Two-electron density-matrix bounds for H₃SiS⁻ with Si–S at 4.1 Å, (8e, 8o)

The model geometry is C3v, with these bond lengths in Å: Si–S 2.04; each Si–H 1.53. Angle: H1–Si–H2 100°. From there Si–S is set to 4.1 Å, the pieces moving rigidly. H is the Coulomb Hamiltonian of 8 electrons in the 8 natural orbitals of a ¹A′ CASSCF/cc-pVDZ solution, with 13 inner orbitals (10 a′, 3 a″) kept full. This finite model is defined by its integrals in double precision, and its lower bounds say nothing about the continuum.

Orbitals (Cs labels; main atomic weights):
1 (a′): σ(Si–H); Si 3s 49%, H 1s 46%
2 (a′): σ(Si–H1); H1 1s 40%, Si 3p 39%
3 (a″): σ(Si–H2, Si–H3); H2/H3 1s 60%, Si 3p 39%
4 (a′): σ(Si–S); S 3p 44%, Si 3p 42%
5 (a′): σ*(Si–S); S 3p 56%, Si 3p 29%
6 (a′): σ*(Si–H); H 1s 46%, Si 3s 27%
7 (a′): σ*(Si–H1); Si 3p 55%, H1 1s 26%
8 (a″): σ*(Si–H2, Si–H3); Si 3p 55%, H2/H3 1s 40%

The determinant Φ with occupations |22220000⟩ lies at −688.0455 hartree. E is H's lowest singlet eigenvalue, in millihartree (mEh) from there, and −E will be called the correlation energy. How closely does each positivity condition bound E, and what does it forbid?

Energy bounds are rounded outwards (lower ones down, upper ones up). The gaps and percentages that follow come from the printed numbers, and are rounded down where marked ≥.

⟨H⟩ is linear in the one- and two-electron density matrices (the moments), so its minimum under conditions that every state obeys is a lower bound, here certified in interval arithmetic. The minimizing moments are called the optimum. With annihilators a, occupations n = a†a and their total N, ⟨B†B⟩ ≥ 0 for any linear combination B of monomials aa (D), a†a† (Q) or a†a (G). For aaa (T1) or a†aa (T2), the three-electron terms cancel in ⟨B†B + BB†⟩ ≥ 0. The moments are spin-invariant, and obey the sum rules ⟨X(N − 8)⟩ = ⟨XS_z⟩ = 0 for X = 1 or a†a. So the 8 electrons form 10 singlet and 18 triplet pairs, as do the 8 holes. The 616 distinct moments fill blocks of these sizes.
operators | A′ | A″
D, Q, spin 0 | 24 | 12
D, Q, spin 1 | 16 | 12
G, spin 0 | 40 | 24
G, spin 1 | 40 | 24
T1, spin 1/2 | 94 | 74
T1, spin 3/2 | 26 | 30
T2, spin 1/2 | 288 | 224
T2, spin 3/2 | 120 | 104

H couples Φ by V = 138 mEh to a function with occupations |22202000⟩ that lies Δ = 134 above it, so those two alone reach about Δ/2 − √(V² + Δ²/4) = −86. Full CI (924 ¹A′ functions) gives a state Ψ with the leading weights |22220000⟩ 0.696, |22202000⟩ 0.268, |20220020⟩ 0.0027, |22020002⟩ 0.0027, |11220110⟩ 0.0024, |12120101⟩ 0.0024 and occupations 1.984, 1.973, 1.973, 1.444, 0.559, 0.024, 0.022, 0.022. Ψ proves E ≤ −131.7128 and is numerically exact, so a lower bound's gap to that is its own slack. Among cheaper upper bounds, CISD (87 functions) gives −117.6, CISDT (299 functions) gives −119.6 and CISDTQ (625 functions) gives −131.40.

In the ladder, Pauli caps each spin orbital at one electron. An eigenvalue is the least value of a condition's mean square over B with coefficients of norm 1, and the last column has those below −10⁻⁵ of the next two conditions, at each optimum.
conditions | E ≥ | gap | gap over −E | seconds | eigenvalues
D | −2557 | 2425.2872 | 1841% | 0.1 | Q −1.8, G −5.4
D+Pauli | −1666 | 1534.2872 | 1165% | 0.1 | Q −1.0, G −2.7
DQ | −221.5 | 89.7872 | 68% | 0.1 | G −0.71, T1 −0.18
DG | −147.10 | 15.3872 | 12% | 0.2 | Q −0.061, T1 −0.061
DQG | −142.98 | 11.2672 | 8.6% | 0.2 | T1 −0.011, T2 −0.017
DQG+T1 | −134.31 | 2.5972 | 2.0% | 0.5 | T2 −0.0024
DQG+T2 | −131.8966 | 0.1838 | 0.14% | 3.5 | T1 −0.00003
DQG+T1+T2 | −131.8953 | 0.1825 | 0.14% | 4.0 | –

D alone lets orbital 1 [σ(Si–H)] hold 3.79 electrons, and Pauli closes 37% of the D gap.

The D+Pauli optimum violates Q, for example on orbitals 1 [σ(Si–H)] and 3 [σ(Si–H2, Si–H3)]. Take B₁ = a†₃↑a†₃↓ and B₂ = a†₁↑a†₁↓.
rounded mean of | Ψ | D+Pauli
B₁†B₁ = (1−n₃↑)(1−n₃↓) = 1 − n₃↑ − n₃↓ + n₃↑n₃↓ | 0.008 | 0.072
B₂†B₂ = (1−n₁↑)(1−n₁↓) = 1 − n₁↑ − n₁↓ + n₁↑n₁↓ | 0.002 | −0.177
B₁†B₂ = a₃↓a₃↑a†₁↑a†₁↓ = a†₁↑a†₁↓a₃↓a₃↑ | 0.003 | −0.610
The last column's −0.177 for B₂ is already impossible, and the cross term makes it worse. For B = B₁ + B₂, ⟨B†B⟩ = 0.072 − 0.177 − 2×0.610 = −1.325, against 0.016 in Ψ. In all, Q closes 94% of the D+Pauli gap. Imposing this 2×2 block alone gives E ≥ −1653, or 0.9% of the gain from Q. All of Q on these 2 orbitals gives E ≥ −1622, or 3.0% of that gain.

The DQ optimum violates G, for example on orbitals 2 [σ(Si–H1)], 4 [σ(Si–S)], 5 [σ*(Si–S)] and 7 [σ*(Si–H1)]. Take B₁ = a†₅↑a₄↑, B₂ = a†₄↓a₅↓ and B₃ = a†₂↑a₇↑.
rounded mean of | Ψ | DQ
B₁†B₁ = n₄↑(1−n₅↑) = n₄↑ − n₄↑n₅↑ | 0.719 | 0.697
B₂†B₂ = (1−n₄↓)n₅↓ = n₅↓ − n₄↓n₅↓ | 0.277 | 0.299
B₃†B₃ = (1−n₂↑)n₇↑ = n₇↑ − n₂↑n₇↑ | 0.007 | 0.017
B₁†B₂ = a†₄↑a₅↑a†₄↓a₅↓ = a†₄↑a†₄↓a₅↓a₅↑ | −0.445 | −0.396
B₁†B₃ = a†₄↑a₅↑a†₂↑a₇↑ = −a†₂↑a†₄↑a₇↑a₅↑ | 0.001 | 0.130
B₂†B₃ = a†₅↓a₄↓a†₂↑a₇↑ = −a†₂↑a†₅↓a₇↑a₄↓ | −0.001 | 0.062
For B = B₁ + B₂ − B₃, the last column gives ⟨B†B⟩ = 0.697 + 0.299 + 0.017 − 2×0.396 − 2×0.130 − 2×0.062 = −0.163, against 0.113 in Ψ. In all, G closes 87% of the DQ gap. Imposing this 3×3 block alone gives E ≥ −217.2, or 5.5% of the gain from G. All of G on these 4 orbitals gives E ≥ −209.7, or 15% of that gain.

The DG optimum violates Q, for example on orbitals 1 [σ(Si–H)], 4 [σ(Si–S)] and 5 [σ*(Si–S)]. Take B₁ = a†₁↑a†₁↓ and B₂ = a†₄↑a†₅↓.
rounded mean of | Ψ | DG
B₁†B₁ = (1−n₁↑)(1−n₁↓) = 1 − n₁↑ − n₁↓ + n₁↑n₁↓ | 0.002 | 0.010
B₂†B₂ = (1−n₄↑)(1−n₅↓) = 1 − n₄↑ − n₅↓ + n₄↑n₅↓ | 0.001 | 0.000
B₁†B₂ = a₁↓a₁↑a†₄↑a†₅↓ = a†₄↑a†₅↓a₁↓a₁↑ | 0.000 | −0.019
In the last column B₂ has a mean square of about zero, which by Cauchy–Schwarz leaves no room for such a cross term. For B = B₁ + B₂, ⟨B†B⟩ = 0.010 + 0.000 − 2×0.019 = −0.028, against 0.003 in Ψ. In all, Q closes 27% of the DG gap. Imposing this 2×2 block alone gives E ≥ −146.84, or 6.3% of the gain from Q. All of Q on these 3 orbitals gives E ≥ −146.29, or 20% of that gain.

The DQG optimum violates T1, for example on orbitals 1 [σ(Si–H)], 4 [σ(Si–S)], 5 [σ*(Si–S)] and 7 [σ*(Si–H1)]. Take B₁ = a₇↑a₅↑a₁↓ and B₂ = a₇↑a₅↑a₄↓ (braces are anticommutators).
rounded mean of | Ψ | DQG
{B₁†, B₁} = n₁↓n₅↑n₇↑ + (1−n₁↓)(1−n₅↑)(1−n₇↑) = 1 − n₁↓ − n₅↑ − n₇↑ + n₁↓n₅↑ + n₁↓n₇↑ + n₅↑n₇↑ | 0.0061 | 0.0026
{B₂†, B₂} = n₄↓n₅↑n₇↑ + (1−n₄↓)(1−n₅↑)(1−n₇↑) | 0.0012 | −0.0003
{B₁†, B₂} = [n₅↑n₇↑ − (1−n₅↑)(1−n₇↑)]a†₁↓a₄↓ = −(1 − n₅↑ − n₇↑)a†₁↓a₄↓ | 0.0011 | 0.0024
The last column's −0.0003 for B₂ is already impossible, and the cross term makes it worse. For B = B₁ − B₂, ⟨B†B + BB†⟩ = 0.0026 − 0.0003 − 2×0.0024 = −0.0025, against 0.0051 in Ψ. In all, T1 closes 77% of the DQG gap. Imposing this 2×2 block alone gains next to nothing. All of T1 on these 4 orbitals gives E ≥ −142.83, or 1.7% of the gain from T1.

The DQG optimum violates T2, for example on orbitals 1 [σ(Si–H)], 5 [σ*(Si–S)] and 6 [σ*(Si–H)]. Take B₁ = a†₅↓a₅↑a₁↓ and B₂ = a†₅↓a₆↑a₁↓.
rounded mean of | Ψ | DQG
{B₁†, B₁} = n₁↓n₅↑(1−n₅↓) + (1−n₁↓)(1−n₅↑)n₅↓ = n₅↓ + n₁↓n₅↑ − n₁↓n₅↓ − n₅↑n₅↓ | 0.0028 | 0.0044
{B₂†, B₂} = n₁↓(1−n₅↓)n₆↑ + (1−n₁↓)n₅↓(1−n₆↑) | 0.0080 | 0.0024
{B₁†, B₂} = [n₁↓(1−n₅↓) − (1−n₁↓)n₅↓]a†₅↑a₆↑ = (n₁↓ − n₅↓)a†₅↑a₆↑ | 0.0025 | 0.0059
In the last column the cross term's size exceeds the Cauchy–Schwarz limit √(0.0044×0.0024) = 0.0032. For B = B₁ − B₂, ⟨B†B + BB†⟩ = 0.0044 + 0.0024 − 2×0.0059 = −0.0050, against 0.0058 in Ψ. In all, T2 closes 98% of the DQG gap. Imposing this 2×2 block alone gives E ≥ −142.95, or 0.3% of the gain from T2. All of T2 on these 3 orbitals gives E ≥ −142.87, or 1.0% of that gain.

The DQG+T1 optimum violates T2, for example on orbitals 1 [σ(Si–H)], 2 [σ(Si–H1)], 3 [σ(Si–H2, Si–H3)] and 4 [σ(Si–S)]. Take B₁ = a†₁↓a₄↑a₁↑, B₂ = a†₃↓a₄↑a₃↑ and B₃ = a†₂↓a₄↑a₂↑.
rounded mean of | Ψ | DQG+T1
{B₁†, B₁} = n₁↑(1−n₁↓)n₄↑ + (1−n₁↑)n₁↓(1−n₄↑) = n₁↓ − n₁↑n₁↓ + n₁↑n₄↑ − n₁↓n₄↑ | 0.005212 | 0.004478
{B₂†, B₂} = n₃↑(1−n₃↓)n₄↑ + (1−n₃↑)n₃↓(1−n₄↑) | 0.005253 | 0.004465
{B₃†, B₃} = n₂↑(1−n₂↓)n₄↑ + (1−n₂↑)n₂↓(1−n₄↑) | 0.005253 | 0.004465
{B₁†, B₂} = [n₄↑ + (1−n₄↑)]a†₁↑a†₃↓a₃↑a₁↓ = a†₁↑a†₃↓a₃↑a₁↓ | −0.002535 | −0.002433
{B₁†, B₃} = [n₄↑ + (1−n₄↑)]a†₁↑a†₂↓a₂↑a₁↓ = a†₁↑a†₂↓a₂↑a₁↓ | −0.002535 | −0.002433
{B₂†, B₃} = [n₄↑ + (1−n₄↑)]a†₂↓a†₃↑a₃↓a₂↑ = a†₂↓a†₃↑a₃↓a₂↑ | −0.002412 | −0.001840
For B = 8B₁ + 7B₂ + 7B₃, the last column gives ⟨B†B + BB†⟩ = 64×0.004478 + 49×0.004465 + 49×0.004465 − 112×0.002433 − 112×0.002433 − 98×0.001840 = −0.001150, against 0.044146 in Ψ. In all, T2 closes 93% of the DQG+T1 gap. Imposing this 3×3 block alone gains next to nothing. All of T2 on these 4 orbitals gains next to nothing.

The optima's moments, here and above, are uncertified. In this selection, n with no arrow counts both spins, and S is an orbital's spin.
rounded mean of | Ψ | DQG+T1+T2 | DQG+T1 | DQG | DQ
n₁ | 1.984 | 1.984 | 1.984 | 1.976 | 1.934
n₂, n₃ | 1.973 | 1.973 | 1.971 | 1.969 | 1.929
n₄ | 1.444 | 1.443 | 1.444 | 1.451 | 1.402
n₅ | 0.559 | 0.560 | 0.560 | 0.553 | 0.606
n₆ | 0.024 | 0.024 | 0.024 | 0.028 | 0.069
n₇, n₈ | 0.022 | 0.022 | 0.023 | 0.027 | 0.065
a†₅↑a†₅↓a₄↓a₄↑ | −0.445 | −0.444 | −0.444 | −0.443 | −0.396
a†₇↑a†₇↓a₂↓a₂↑ | −0.062 | −0.062 | −0.064 | −0.071 | −0.139
a†₆↑a†₆↓a₂↓a₂↑ | −0.040 | −0.040 | −0.040 | −0.051 | −0.062
S₆·S₇ | −0.005 | −0.005 | −0.004 | 0.000 | 0.004

So −131.8953 ≤ E ≤ −131.7128. CISD provably holds at least 117.6/142.98 ≥ 82.2% of the correlation energy by DQG, and 117.6/131.8953 ≥ 89.1% by DQG+T1+T2.